Two equal rooms joined by one door

The hard box 0 < x < 8, 0 < y < 6 has a thin hard wall at x = 4, open for 0 < y < 1. Bound the lowest levels of the continuum −∇².

Bounds, including those on the lowest level's shift, are rounded outwards (lower ones down, upper ones up). Gaps and the shift come from the printed numbers.

Without the wall, the first levels are 25π²/576 = 0.4284 and 13π²/144 = 0.891006. With the door shut, the first is 13π²/144 = 0.891006. At energy E, the mode sin qy with q = mπ/6 has κ = √(q² − E), and with unit value at the wall and zero at both ends, its slope drops there by D = 2κ coth 4κ.

Weinstein's method lowers the levels by relaxing ψ = 0 on the wall to the single condition ∫gψ dy = 0. Take g = 12 on (1, 1.25) and 7 on (1.25, 6), so that G = ∫g sin qy dy = [12 cos(q) − 5 cos(5q/4) − 7 cos(6q)]/q. At E = 0.863:

m | κ | D | G | G²/D ≤
1 | 0.767362i | −21.24 | 25.641 | −30.95
2 | 0.4833 | 1.008 | −2.191 | 4.77
3 | 1.267 | 2.534 | 5.674 | 12.71
4 | 1.877 | 3.754 | −4.140 | 4.57
5 | 2.4476 | 4.895 | 0.598 | 0.08
6 | 3.001 | 6.002 | −4.922 | 4.04
7 | 3.5455 | 7.091 | −0.747 | 0.08
8 | 4.0845 | 8.169 | −3.700 | 1.68
9 | 4.620 | 9.240 | 0.505 | 0.03
10 | 5.153 | 10.31 | −1.113 | 0.13

The later terms add at most 2.62, for a total of at most −0.24. A negative total means that the constraint removes the one level below E, so λ₁ ≥ 0.863. From above, let ψ solve −∇²ψ = Eψ in each room. Across the door it is piecewise linear, with 0 at the ends and 1 at 0.5. Its transform is F = [4 sin(q/2) − 2 sin(q)]/q². At E = 0.89:

m | κ | D | F | F²D ≤
1 | 0.78475749i | −612.4 | 0.1287 | −10.14
2 | 0.45456 | 0.9583 | 0.244 | 0.06
3 | 1.256 | 2.512 | 0.336 | 0.29
4 | 1.870 | 3.740 | 0.395 | 0.59
5 | 2.442 | 4.884 | 0.418 | 0.86
6 | 2.9966 | 5.993 | 0.405 | 0.99
7 | 3.5417 | 7.083 | 0.362 | 0.93
8 | 4.081 | 8.162 | 0.296 | 0.72
9 | 4.617 | 9.234 | 0.217 | 0.44
10 | 5.150 | 10.30 | 0.136 | 0.20

The later terms add at most 0.57, for a total of at most −4.49. This has the sign of ∫|∇ψ|² − Eψ², so λ₁ ≤ 0.89. With several functions of each kind the sums become matrices, whose negative eigenvalues count the levels. The first row below starts afresh, with a constant g on each piece of wall and a single hat function in each door, and later rows subdivide these, most finely near the wall's tips. Levels that the first row already fixes to within 0.05% are left out.

functions g, ψ | λ₁ | λ₃ | λ₅ | λ₁'s gap/shift | time
1, 1 | 0.861 to 0.890 | 1.25 to 1.71 | 2.42 to 2.74 | 1021% | 80 ms
4, 2 | 0.878 to 0.889 | 1.671 to 1.705 | 2.669 to 2.730 | 387% | 0.1 s
8, 5 | 0.8871 to 0.8883 | 1.696 to 1.704 | 2.722 to 2.728 | 42% | 0.2 s
16, 12 | 0.88802 to 0.88816 | 1.702 to 1.703 | 2.726 to 2.727 | 4.9% | 0.2 s

The shift of λ₁ from the shut room is 0.00284 to 0.00299, and the table divides by the first. This shift is also the splitting from the lowest odd state, since that ignores the door.